The Hartree–Fock weight in [3]dendralene, from energy moments

[3]Dendralene, C₆H₈, is the planar all-trans zigzag CH₂–CH–C(CH₂)–CH–CH₂, numbered 1 to 5 in that order, with C6 on C3. Its chain bonds lie in the yz plane at ±30° to +y, with the even atoms towards +z, and all its angles are 120°. Its bonds, and their symmetric copies, are C1–C2 = 1.35, C2–C3 = 1.50, C3–C6 = 1.36 and C–H = 1.09 Å. Ĥ is the Coulomb Hamiltonian of 6 π electrons (38 more are frozen) in 6 orbitals: π₁² π₂² π₃² of Hartree–Fock (RHF) in cc-pVDZ, and the 3 virtual π combinations closest to the STO-3G space. Its rounded integrals define a finite-basis problem, not the continuum one. Energies are in mEh, with totals counted from E(RHF) = −231.798 Eh. The Fock levels are π₁ −464 (33% on C3), π₂ −372, π₃ −296 (36% on C6), π₄ 195 (34% on C6), π₅ 284 and π₆ 417 (35% on C3). Percentages are uncertified weights of orbitals on atoms and, below, of vectors in excitations i → a of the RHF determinant (only the largest are listed).

ψ is the lowest of 95 ¹A₁ states (in C₂v), with energy E₀. Bound w = |⟨Φ|ψ⟩|², for the RHF determinant Φ, from its Lanczos coefficients a_k (diagonal) and b_k, which encode its energy moments, and a sharp floor under the second level. Bounds are rounded outwards. Widths are taken from the printed bounds; other table entries, intermediate steps and diagnostics use unrounded values.

As exceptions, (V/D)², the share of the variance and the share of the slack come from the printed numbers.

The second ¹A₁ level (29% π₃² → π₄²), rounded down, is β = 253. A verified Cholesky factorization of Ĥ − β plus a rank-one term proves that only ψ lies below it (this step needs the whole matrix, and is not timed below). So w is Φ's whole weight below 253. These are the heaviest excitations in ψ, each with the norm V and mean energy D of its part of ĤΦ, and the first-order weight (V/D)² (all uncertified):
excitation | coupling V | energy D | (V/D)² | weight in ψ
π₃² → π₄² | 66 | 524 | 0.016 | 0.019
π₁ π₃ → π₄ π₆ | 95 | 1006 | 0.0089 | 0.016
π₂ π₃ → π₄ π₅ | 67 | 802 | 0.0070 | 0.015
π₂² → π₅² | 73 | 862 | 0.0072 | 0.0088
π₁ π₂ → π₄ π₅ | 78 | 1009 | 0.0060 | 0.0077

Their V² make up 51% of the variance, b₁² = 240.01². With a₁ = 0, Cantelli's inequality gives w ≥ 253²/(253² + 240.01²) ≈ 0.526. Next, a₂ = 748.82, so the Ritz values are 374.41 ∓ √(374.41² + 240.01²) = −70.32 and 819.14. As E₀ is below the first, averaging (Ĥ − 819.14)² in Φ gives w ≤ (240.01² + 819.14²)/889.46² ≈ 0.921 (Gauss). For the other side, the pivots of the Lanczos matrix minus β start from d₁ = −253, with d₂ = 748.82 − 253 + 240.01²/253 = 723.5. Closing the chain with a* = β + b₂²/d₂ = 253 + 353.26²/723.5 = 425.5 makes β an eigenvalue, with the levels −95.3, 253 and 1016.6 (Gauss–Radau) and the lowest eigenvector (1, −0.3970, 0.2693). No spectrum with these moments has less weight below β (Chebyshev–Markov–Stieltjes), so w ≥ 1/(1 + 0.3970² + 0.2693²) ≈ 0.812.

Repeating this for 7 steps (0.6 ms to find a_k and b_k), the lowest levels also enclose E₀ (Lehmann, Ritz). The last column uses the uncertified w = 0.8905:
k | a_k | b_k | d_k | a* | E₀ ≥ | E₀ ≤ | w ≥ | w ≤ | width/(1 − w)
1 | 0 | 240 | −253 | 25 | −227.7 | 0 | 0.526 | 1 | 4.3
2 | 749 | 353 | 723 | 425 | −95.3 | −70.3 | 0.812 | 0.921 | 1.0
3 | 1279 | 480 | 854 | 523 | −81.9 | −78.3 | 0.876 | 0.898 | 0.20
4 | 1405 | 608 | 882 | 672 | −80.20 | −79.49 | 0.8874 | 0.8928 | 0.049
5 | 1486 | 533 | 814 | 603 | −79.88 | −79.74 | 0.8900 | 0.8912 | 0.011
6 | 1172 | 549 | 569 | 783 | −79.832 | −79.803 | 0.89043 | 0.89075 | 0.0029
7 | 1204 | 521 | 421 | 898 | −79.8262 | −79.8198 | 0.890498 | 0.890582 | 0.00077

At k = 3, 66% of the slack is in the lower bound, whose spectrum puts 0.046 at 253. The true second level has 0.0035, and the heaviest excited levels have 0.010 at 450 (61% π₁ → π₄), 0.024 at 482 (58% π₃ → π₆) and 0.036 at 615 (19% π₁ π₂ → π₄ π₅), uncertified. Lowering β to 87 or −13 would leave w ≥ 0.834 or 0.642. Knowing E₀ = −79.83 would give Eckart's w ≥ 253/332.83 ≈ 0.760, and Gordon's w ≤ 1/(1 + (79.83/240.01)²) ≈ 0.901, and then [0.876, 0.893] at k = 2, [0.8886, 0.8910] at k = 3 and [0.89017, 0.89064] at k = 4.

Varying C1–C2, with new orbitals each time:
C1–C2 | b₁ | a₂ | b₂ | β | w ≥ (Cantelli) | w at k = 2 | w later | heaviest excitation
1.20 Å | 238 | 852 | 351 | 313 | 0.633 | [0.865, 0.937] | [0.9130, 0.9171] at k = 4 | 1.9% π₃² → π₄²
1.35 Å | 240 | 749 | 353 | 253 | 0.526 | [0.812, 0.921] | [0.8900, 0.8912] at k = 5 | 1.9% π₃² → π₄²
1.50 Å | 242 | 667 | 367 | 179 | 0.353 | [0.718, 0.905] | [0.8558, 0.8581] at k = 5 | 3.0% π₂ π₃ → π₄ π₅
1.60 Å | 244 | 621 | 379 | 128 | 0.216 | [0.620, 0.894] | [0.8275, 0.8310] at k = 5 | 4.2% π₂ π₃ → π₄ π₅

So w falls at each step from 1.20 Å to 1.60 Å.